One electron on the bare nuclei of C₄H₈O₂ (SMILES CC(C)C(=O)O)

The 14 nuclei of C₄H₈O₂ are fixed by this idealized Z-matrix, in bohr and degrees:
C1
C2 C1 2.88
C3 C2 2.88 C1 111.8
C4 C2 2.85 C1 110.7 C3 124
O5 C4 2.31 C2 125.8 C1 118
O6 C4 2.54 C2 113.8 C1 −62
H7 C1 2.07 C2 111.6 C3 −59
H8 C1 2.07 C2 110.8 C3 61
H9 C1 2.07 C2 110.8 C3 −179
H10 C2 2.07 C1 108.3 H7 −178
H11 C3 2.07 C2 110.8 C1 −61
H12 C3 2.07 C2 111.6 C1 59
H13 C3 2.07 C2 110.8 C1 179
H14 O6 1.85 C4 104 C2 180
One nonrelativistic electron in ℝ³ has H = −½Δ − Σ Zᵢ/rᵢ in atomic units. We enclose the deepest levels of this ion, C₄H₈O₂⁴⁷⁺.

Bounds are rounded outwards (lower ones down, upper ones up). Percentages come from the printed numbers.

Near a nucleus Z, the other 13 attract by Φ + U₁ + U₂ + …, where the multipole Uₗ has the angular mean square (Mₗrˡ)²/(2l+1), so M₁ is the field. Its 1s level should be near e = −Z²/2 − Φ. Distances are shown rounded, but all sums use them unrounded.
C1: Φ = 6/2.88 + 6/4.77 + 6/4.71 + 8/6.54 + 8/5.54 + 3×1/2.07 + 1/4.04 + 2×1/5.27 + 1/6.57 + 1/7.16 ≈ 9.649, so e ≈ −27.649. The fields, 0.72 from C2, 0.27 from C4, 0.26 from C3, 0.26 from O6 and 9 more, combine to M₁ = 1.40; M₂ = 0.249 and M₃ = 0.187.
C2: Φ = 2×6/2.88 + 6/2.85 + 8/4.60 + 8/4.52 + 2×1/4.12 + 4×1/4.10 + 1/2.07 + 1/6.04 ≈ 11.891, so e ≈ −29.891. The fields, 0.74 from C4, 0.72 from C1, 0.72 from C3, 0.39 from O6 and 9 more, combine to M₁ = 0.962; M₂ = 0.215 and M₃ = 0.259.
C3: Φ = 6/4.77 + 6/2.88 + 6/4.72 + 8/6.53 + 8/5.56 + 2×1/5.27 + 1/6.57 + 1/4.04 + 3×1/2.07 + 1/7.17 ≈ 9.646, so e ≈ −27.646. The fields, 0.72 from C2, 0.27 from C4, 0.26 from C1, 0.26 from O6 and 9 more, combine to M₁ = 1.40; M₂ = 0.249 and M₃ = 0.187.
C4: Φ = 6/4.71 + 6/2.85 + 6/4.72 + 8/2.31 + 8/2.54 + 2×1/5.30 + 2×1/6.52 + 2×1/5.13 + 1/3.98 + 1/3.49 ≈ 12.875, so e ≈ −30.875. The fields, 1.5 from O5, 1.2 from O6, 0.74 from C2, 0.27 from C1 and 9 more, combine to M₁ = 0.154; M₂ = 0.785 and M₃ = 0.460.
O5: Φ = 6/6.54 + 6/4.60 + 6/6.53 + 6/2.31 + 8/4.21 + 2×1/7.40 + 2×1/8.25 + 1/6.43 + 1/4.81 + 1/6.42 + 1/4.16 ≈ 8.910, so e ≈ −40.910. The fields, 1.1 from C4, 0.45 from O6, 0.28 from C2, 0.14 from C3 and 9 more, combine to M₁ = 2.14; M₂ = 0.623 and M₃ = 0.223.
O6: Φ = 6/5.54 + 6/4.52 + 6/5.56 + 6/2.54 + 8/4.21 + 1/5.12 + 1/7.48 + 1/6.11 + 1/6.21 + 1/7.49 + 1/5.14 + 1/6.13 + 1/1.85 ≈ 9.438, so e ≈ −41.438. The fields, 0.93 from C4, 0.45 from O5, 0.29 from C2, 0.29 from H14 and 9 more, combine to M₁ = 1.79; M₂ = 0.453 and M₃ = 0.191.

Cutting space into disjoint balls and their exterior, with Neumann conditions, lowers every level. For a nucleus alone in a ball of radius d, the slopes of hydrogen's regular s and p solutions at Zd give floors, in units of Z²: O (d = 0.7) has its first two levels above −0.503×64 and −0.181×64; C (d = 0.8) has its first two levels above −0.509×36 and −0.193×36; H (d = 0.6) has no level under −2.557. In C4's ball the others attract by at most Σ Z/(distance − 0.8) ≈ 6/3.91 + 6/2.05 + 6/3.92 + 8/1.51 + 8/1.74 + 2×1/4.50 + 2×1/5.72 + 2×1/4.33 + 1/3.18 + 1/2.69, which rounds up to 17.9. The exterior's potential is harmonic, so it is lowest on some ball's surface. For each ball, here are that attraction, the floors under its first two levels, and the floor under the potential on its surface.
ball | others | first | second | surface
C1, C3 | 12.5 | −30.9 | −19.5 | −20.0
C2 | 15.8 | −34.2 | −22.8 | −23.3
C4 | 17.9 | −36.3 | −24.9 | −25.4
O5 | 11.1 | −43.3 | −22.7 | −22.6
O6 | 11.8 | −44.0 | −23.4 | −23.3
H14 (the worst H) | 14.7 | −17.3 | – | −16.4
So at most 6 levels lie under ρ = −25.4, set by C4's surface, and the ground energy is at least −44, against −1152 for the united atom.

With that count, Temple's lower bound lies about σ²/(−25.4 − e) under the energy of a trial function with variance σ². A plain 1s has σ² ≈ M₁²/Z² + 9M₂²/2Z⁴ + 45M₃²/Z⁶. The factor 1 + Σ Uₗ(1/(lZ²) + r/((l+1)Z)), over l ≤ L, cancels those multipoles and gains about 9M₁²/4Z⁴ + 15M₂²/2Z⁶ + 525M₃²/8Z⁸.
C1: σ² ≈ 1.40²/36 + 0.249²/288 + 0.187²/1037 ≈ 0.055, and with every remainder bounded it is at most 0.055, costing 0.055/2.25 = 0.024. Polarizing gains 0.0034 + 1.0×10⁻⁵ + 1.4×10⁻⁶, and leaves σ² ≤ 0.00057, 0.00016, 0.00012 for L = 1, 2, 3.
C2: σ² ≈ 0.962²/36 + 0.215²/288 + 0.259²/1037 ≈ 0.026, and with every remainder bounded it is at most 0.027, costing 0.027/4.49 = 0.0060. Polarizing gains 0.0016 + 7.4×10⁻⁶ + 2.6×10⁻⁶, and leaves σ² ≤ 0.00027, 0.00011, 3.0×10⁻⁵ for L = 1, 2, 3.
C3: σ² ≈ 1.40²/36 + 0.249²/288 + 0.187²/1037 ≈ 0.055, and with every remainder bounded it is at most 0.055, costing 0.055/2.25 = 0.024. Polarizing gains 0.0034 + 1.0×10⁻⁵ + 1.4×10⁻⁶, and leaves σ² ≤ 0.00057, 0.00016, 0.00012 for L = 1, 2, 3.
C4: σ² ≈ 0.154²/36 + 0.785²/288 + 0.460²/1037 ≈ 0.0030, and with every remainder bounded it is at most 0.0032, costing 0.0032/5.48 = 0.00058. Polarizing gains 4.1×10⁻⁵ + 9.9×10⁻⁵ + 8.3×10⁻⁶, and leaves σ² ≤ 0.0025, 0.00027, 2.7×10⁻⁵ for L = 1, 2, 3.
O5: σ² ≈ 2.14²/64 + 0.623²/910 + 0.223²/5825 ≈ 0.072, and with every remainder bounded it is at most 0.073, costing 0.073/15.5 = 0.0047. Polarizing gains 0.0025 + 1.1×10⁻⁵ + 1.9×10⁻⁷, and leaves σ² ≤ 0.00068, 6.5×10⁻⁵, 5.2×10⁻⁵ for L = 1, 2, 3.
O6: σ² ≈ 1.79²/64 + 0.453²/910 + 0.191²/5825 ≈ 0.050, and with every remainder bounded it is at most 0.051, costing 0.051/16.0 = 0.0032. Polarizing gains 0.0018 + 5.9×10⁻⁶ + 1.4×10⁻⁷, and leaves σ² ≤ 0.00035, 3.4×10⁻⁵, 2.6×10⁻⁵ for L = 1, 2, 3.

Lehmann's method treats the 6 functions together: if (H−λ)(H−ρ) is negative on the span of m of them, m levels lie between λ and ρ. Terms between sites are bounded by Cauchy–Schwarz. This and Ritz's upper bounds take 0.8 s of interval arithmetic. The table has each level's enclosure without polarization, its widths before rounding as L grows, and the best enclosure.
level | near | L=0 | widths at L=1, 2, 3 | best | width/Φ
1 | O6 | [−41.4414, −41.4381] | 2×10⁻⁵, 2×10⁻⁶, 1×10⁻⁶ | [−41.439975, −41.439972] | 3×10⁻⁵%
2 | O5 | [−40.9149, −40.9101] | 4×10⁻⁵, 4×10⁻⁶, 3×10⁻⁶ | [−40.912726, −40.912722] | 4×10⁻⁵%
3 | C4 | [−30.87594, −30.87535] | 0.0005, 5×10⁻⁵, 6×10⁻⁶ | [−30.875513, −30.875506] | 5×10⁻⁵%
4 | C2 | [−29.8971, −29.8911] | 6×10⁻⁵, 2×10⁻⁵, 6×10⁻⁶ | [−29.892801, −29.892794] | 6×10⁻⁵%
5 | C1 | [−27.674, −27.649] | 0.0002, 7×10⁻⁵, 5×10⁻⁵ | [−27.65250, −27.65244] | 0.0006%
6 | C3 | [−27.671, −27.646] | 0.0002, 7×10⁻⁵, 5×10⁻⁵ | [−27.64996, −27.64990] | 0.0006%

Only the rounding of the Z-matrix makes Φ differ within {C1, C3}, which symmetry would make equivalent. The O levels spread over at least 0.527, from O6 up to O5. The C levels spread over at least 3.22, from C4 up to C3. To more digits C1's e is in [−27.6490248, −27.6490247], so level 5 lies between 0.00341 and 0.00348 below it. The balls' −44 was 6.2% too low.